A Delsarte–Yudin test of 23 mutually unbiased bases in dimension 23 as a ground state of 1/(r² + 2) on ℂP²²

N = 529 pure states of a system with 23 levels act as classical particles. Unit vectors x and y have the distance r = √(1 − |⟨x,y⟩|²). The energy E sums 1/(r² + 2) over all 139656 pairs, and E₀ is its minimum. The candidate is 23 of the 24 mutually unbiased bases that are known to exist here.

Bounds are rounded outwards (lower ones down, upper ones up). Unlike other decimals, differences from a bound (also as percentages) use its printed value.

A vector is orthogonal to the 22 others of its basis, and has squared overlap 1/23 with the 506 in other bases.

With t = |⟨x,y⟩|², a pair has f(t) = 1/(3 − t). The zonal polynomials of ℂP²² are P₁ = (23t − 1)/22, P₂ = (300t² − 48t + 1)/253, P₃ = (2925t³ − 975t² + 75t − 1)/2024, … Decimals are calculated from unrounded values, and then rounded.
t | partners n | f | P₁ | P₂ | P₃
0 | 22 | 1/3 | −1/22 | 1/253 | −1/2024
1/23 | 506 | 23/68 | 0 | −25/12167 | 91/279841
So E/N = ½ Σ n f = 18205/204. The candidate's structure factors S_k = 1 + Σ n P_k are S₁ = 0, S₂ = 25/529, S₃ = 56147/48668, so it's a 1-design. Any configuration's S_k are sums of squares, and for h = Σ c_k P_k,
2E/N = 529c₀ − h(1) + Σ n (f − h) + Σ_(k≥1) c_k S_k.
A bound needs h ≤ f and c₁, c₂, … ≥ 0.

Interpolating f at its own 0, 1/23, 1/23 gives Newton coefficients 1/3, 23/204, 529/13872, and h = 56315/166464 + (6479/57800) P₁ + 0.0321599865 P₂. It proves E₀/N ≥ 89.239436, and misses the candidate by (c₂S₂)/2 ≈ 0.000760.

With S₁ = 0 the 528 partners have the mean t = 1/24, so Jensen's inequality suggests a tangent there. At t = 1/24, f = 24/71 and f′ = 576/5041, so the tangent is h = 39216/115943 + (12672/115943) P₁. The slack f − h = (576/5041)(t − 1/24)²/(3 − t) is nonnegative on [0, 1). Hence E₀/N ≥ (529c₀ − h(1))/2 = (529 × 39216/115943 − 2256/5041)/2, and
89.239436 ≤ E₀/N ≤ 89.240197.

These bounds differ by 0.000761, which is 1.1% of the 0.0721 saved over random positions. Of the slack, 95.8% comes from t = 0 and 4.2% from t = 1/23.